Glauber dynamics of the Ising antiferromagnet in a field on the square lattice with diagonals

Every site of the square lattice with diagonals (each site has 4 axial bonds and 4 diagonal bonds) has a spin + or −. A configuration's weight has a factor 9/10 per axial bond with equal spins, 2/3 per diagonal bond with equal spins and 2 per +. At rate 1 each site is redrawn given the rest. Bound the generator's least nonzero decay rate Δ, for all large periodic systems whose sides are multiples of 6 cells.

All bounds and ranges are rounded outwards (lower limits down, upper ones up). The percentage width comes from the printed bounds.

Dobrushin's bound. A one-site difference between two coupled copies heals at rate 1. It spreads to a neighbour no faster than its influence, the total variation by which it changes that neighbour's law. So Δ ≥ 1 − Σ influence. Throughout, outside neighbours are treated as independent, even if shared or adjacent, which only adds cases. A site's law, as one neighbour (the partner) changes, with one row for each value of its odds:
other neighbours | odds +:− without the partner | P(+) if the partner is +, − | influence (decimals rounded up)
axial bond (largest only):
axial +++, diagonal +++− | 81:125 | 729/1979, 18/43 | 0.0503
axial +++, diagonal ++−− | 729:500 | 6561/11561, 81/131 | 0.0509
axial ++−, diagonal +++− | 4:5 | 18/43, 8/17 | 38/731
axial ++−, diagonal ++−− | 9:5 | 81/131, 2/3 | 19/393
axial +−−, diagonal +++− | 80:81 | 8/17, 800/1529 | 0.0527
axial +−−, diagonal ++−− | 20:9 | 2/3, 200/281 | 38/843
axial −−−, diagonal ++++ | 32000:59049 | 3200/9761, 320000/851441 | 0.0480
axial −−−, diagonal +++− | 8000:6561 | 800/1529, 80000/139049 | 0.0522
diagonal bond (largest only):
axial ++++, diagonal ++− | 2187:2500 | 729/1979, 6561/11561 | 0.1992
axial ++++, diagonal +−− | 19683:10000 | 6561/11561, 59049/79049 | 0.1795
axial +++−, diagonal ++− | 27:25 | 18/43, 81/131 | 1125/5633
axial ++−−, diagonal +++ | 16:27 | 32/113, 8/17 | 360/1921
axial ++−−, diagonal ++− | 4:3 | 8/17, 2/3 | 10/51
axial +−−−, diagonal +++ | 1600:2187 | 3200/9761, 800/1529 | 0.1954
axial +−−−, diagonal ++− | 400:243 | 800/1529, 200/281 | 0.1886
axial −−−−, diagonal +++ | 160000:177147 | 320000/851441, 80000/139049 | 0.1996
With the largest influences rounded up, 1 − (4·0.0527 + 4·0.1998) is about −0.010, so it fails.

Pairs. Minus the generator is a sum H of projectors hₓ = 1 − (conditional average over site x), which commute unless adjacent, so H² ≥ H + Σ{h,h′} over bonds. Also {h,h′} ≥ −c(h + h′), with c the two sites' maximal correlation given the rest. The largest distinct values:
bond | their odds without each other | joint weights | c²
axial | 80:81, 80:81 | [[6400,7200], [7200,6561]] | 0.00277
diagonal | 27:25, 27:25 | [[1458,2025], [2025,1250]] | 2278125²/(3483·3275·3483·3275) = 0.0399
So the largest c on each bond equals the largest influence, and this gains nothing on Dobrushin.

Clusters. A semidefinite program shares the products in H² among the bonds and the connected sets of k sites, so that each set's Σb{h,h′} + Σah is ≥ 0 for every boundary. Then Δ ≥ 1 − Σa, summed over the sets that contain a site.
k | shapes | boundary cases | Δ ≥ (each a constant) | Δ ≥ (each a depends on the neighbours) | unknowns in the latter | seconds
2 | 2 | 420 | fails (≈ −0.0094) | 0.0877 | 80 | 0.3
3 | 4 | 15160 | 0.196 | 0.266 | 512 | 55
Without the positive products of non-neighbours, k = 3 gives 0.263.

Upper bound. Δ ≤ ⟨H²⟩/⟨H⟩ for any test function. Take Σεₓuₓ, with u = 1, −1 on +, − and ε having phases in multiples of π/3 whose differences have mean cosine 0 on axial bonds and −1 on diagonal bonds (averaging over the pattern's symmetric images gives every such bond that mean). With dₓ = hₓuₓ, the ratio is 1 + 2Σ_bonds Re(ε*ε′)⟨dd′⟩/Σ_sites |ε|²⟨d²⟩. Each average lies between its extremes over all boundary conditions of a surrounding patch:
patch | ⟨d²⟩ | ⟨dd′⟩ axial | ⟨dd′⟩ diagonal | Δ ≤
14 sites (0.08 s) | 0.662 to 0.887 | 0.024 to 0.0425 | 0.112 to 0.167 | 0.495
20 sites (1 s) | 0.694 to 0.879 | 0.0267 to 0.0406 | 0.117 to 0.162 | 0.468
Per cell, the last is 1 + (−4·0.117)/(0.879). So 0.266 ≤ Δ ≤ 0.468, a width of 43% of the upper bound.